Six protons in the 0h9/2 shell with a 1/r repulsion: bounds on the lowest I = 0 level

Six protons occupy one j = 9/2 orbit, a finite basis of 10 states. In MeV,
H = 2 n₀ + 1.72 n₂ + 1.55 n₄ + 1.46 n₆ + 1.48 n₈,
where n_J counts the pairs of angular momentum J = 0, 2, …, 8. The pair energies are the matrix elements of 1/r between oscillator orbitals, scaled and rounded. Bound E, the lowest of the two levels with total spin I = 0.

After allowing for any numerical error, bounds are rounded outwards (lower ones down, upper ones up), and the certificate's collected terms down. Gaps and percentages come from the printed numbers.

⟨H⟩ depends only on the mean n_J ≥ 0, so minimizing it under any conditions that every state obeys bounds E from below. There are 6·5/2 = 15 pairs, so E ≥ 15·1.46 = 21.9. Written as a sum over pairs, I² fixes X = 6 n₂ + 20 n₄ + 42 n₆ + 72 n₈ at I(I + 1) + 6·4·j(j + 1) = 594. These sum rules give 22.047, at n₄ = 18/11 and n₆ = 147/11.

The square of the rank-k multipole operator (k = 2, …, 9) can't be negative. Recoupled into pairs, it is G_k = 6 + 2 Σ R_k(J) n_J ≥ 0, with R_k(J) = −10{9/2 9/2 J; 9/2 9/2 k} (a 6j symbol). The four holes form pairs too. In a channel of w = 2J + 1 states, reordering the operators counts h_J = n_J + w(1 − 2·6/10) ≥ 0 of them, so n₀ ≥ 1/5, n₂ ≥ 1, n₄ ≥ 9/5, n₆ ≥ 13/5 and n₈ ≥ 17/5. With v particles unpaired (the seniority), the quasi-spin Casimir gives n₀ = (6 − v)(6 − v)/20. The levels divide into 1 with v = 0 and 1 with v = 4, so n₀ ≤ 9/5.

Of these 14 inequalities the minimum violates seven. Each step imposes the violated one that raises the bound most. Only the closest runners-up are named, and bounds come from the unrounded minima.
1. G₂ = 6 + (66 n₀ + 43 n₂ + n₄ − 32 n₆ − 12 n₈)/33 is −76/11 there. Imposing G₂ ≥ 0 gives E ≥ 22.547, at n₄ ≈ 6.42, n₆ = 279/55 and n₈ = 228/65. In its place, n₈ ≥ 17/5 would give 22.532, G₇ (which was −2.5) would give 22.301 and G₆ (which was −4.1) would give 22.251.
2. Imposing n₂ ≥ 1 gives E ≥ 22.614, at n₂ = 1, n₄ ≈ 4.34, n₆ = 356/55 and n₈ = 207/65. In its place, n₀ ≥ 1/5 would give 22.606, G₈ (which was −0.48) would give 22.574 and G₇ (which was −0.38) would give 22.568.
3. Imposing n₀ ≥ 1/5 gives E ≥ 22.672, at n₀ = 1/5, n₂ = 1, n₄ ≈ 3.81, n₆ = 76/11 and n₈ = 40/13. In its place, n₈ ≥ 17/5 would give 22.645.
4. Imposing n₈ ≥ 17/5 gives E ≥ 22.718, at n₀ = 1/5, n₂ = 1, n₄ = 234/55, n₆ = 338/55 and n₈ = 17/5.
Now all 14 hold, and G₂ is no longer tight. For a certificate, subtract the conditions with rounded multipliers, collect terms, and give all 15 pairs the lowest coefficient:
H ≥ H − 0.1127 h₂ − 0.3682 h₀ − 0.1427 h₈ + 0.004091 (X − 594)
≥ −1.75854 + 1.63180 n₀ + 1.63184 n₂ + 1.63182 n₄ + 1.63182 n₆ + 1.63185 n₈
≥ −1.75854 + 15·1.63180 ≥ 22.718.
Leaving out one group at a time, the linear program falls to 22.574 without the hole pairs, and can spare seniority, the even-rank G_k or the odd-rank G_k.

Trial states in this sector bound E from above. The one of seniority 0, with n_J ≈ 1.80, 1.50, 2.70, 3.90, 5.10, gives E ≤ 23.608. One of greatest G₂, with n_J ≈ 1.70, 1.33, 3.53, 3.07, 5.37, gives E ≤ 23.591. The best I = 0 vector in 18 determinants (10 ms), with n_J ≈ 0.21, 1.25, 4.10, 5.83, 3.61, gives E ≤ 22.7810. The best vector's excess of 0.0630 MeV over 22.718 comes from the certificate's terms (multiplier times value in the unrounded state), led by 0.1427·0.206 for h₈ (47%), 0.1127·0.252 for h₂ (45%) and 0.3682·0.0114 for h₀ (7%).

For O of the form a†a†a† (T1) or a†a†a (T2), the three-body terms of O†O + OO† ≥ 0 cancel, which leaves 22 matrix conditions on the n_J, of size ≤ 5. Step 4 violates eight, above all T2 at rank 13/2. That one implies −159 n₀ + 298 n₂ − 23 n₄ − 56 n₆ + 26 n₈ ≥ 0, where step 4 has −87, and this cut alone gives 22.751. With all 22, a minimum (uncertified) has n_J ≈ 0.21, 1.25, 4.09, 5.84, 3.60.
conditions | E ≥ | gap | time
sum rules | 22.047 | 136% | <1 ms
linear program | 22.718 | 12% | 2 ms
+ T1 | 22.758 | 4.3% | 20 ms
+ T2 | 22.7808 | 0.037% | 40 ms
Gaps to the upper bound are shares of the 0.54 MeV spread of the pair energies. So 22.7808 ≤ E ≤ 22.7810 MeV, with the lower bound from the T2 row, whose own certificate isn't printed.

Nearby spins have these numbers of levels, two lower bounds and upper bound.
I | levels | linear program | + T1, T2 | E ≤
0 | 2 | 22.718 | 22.780 | 22.781
2 | 2 | 22.694 | 22.766 | 23.024
3 | 1 | 22.669 | 22.759 | 22.813
4 | 3 | 22.656 | 22.749 | 22.825
5 | 1 | 22.648 | 22.737 | 22.933
6 | 3 | 22.639 | 22.723 | 22.773
7 | 1 | 22.628 | 22.707 | 22.954
8 | 2 | 22.615 | 22.688 | 22.772
A further trial vector, of unrestricted spin, puts the ground state at or below 22.621. Run on all 11 possible spins, listed or not, the linear program leaves 8 ≤ I ≤ 12 for it, the least bound among the rest being 22.628 at I = 7. Adding T1 and T2 proves that I = 12, the least bound among the rest being 22.643 at I = 10.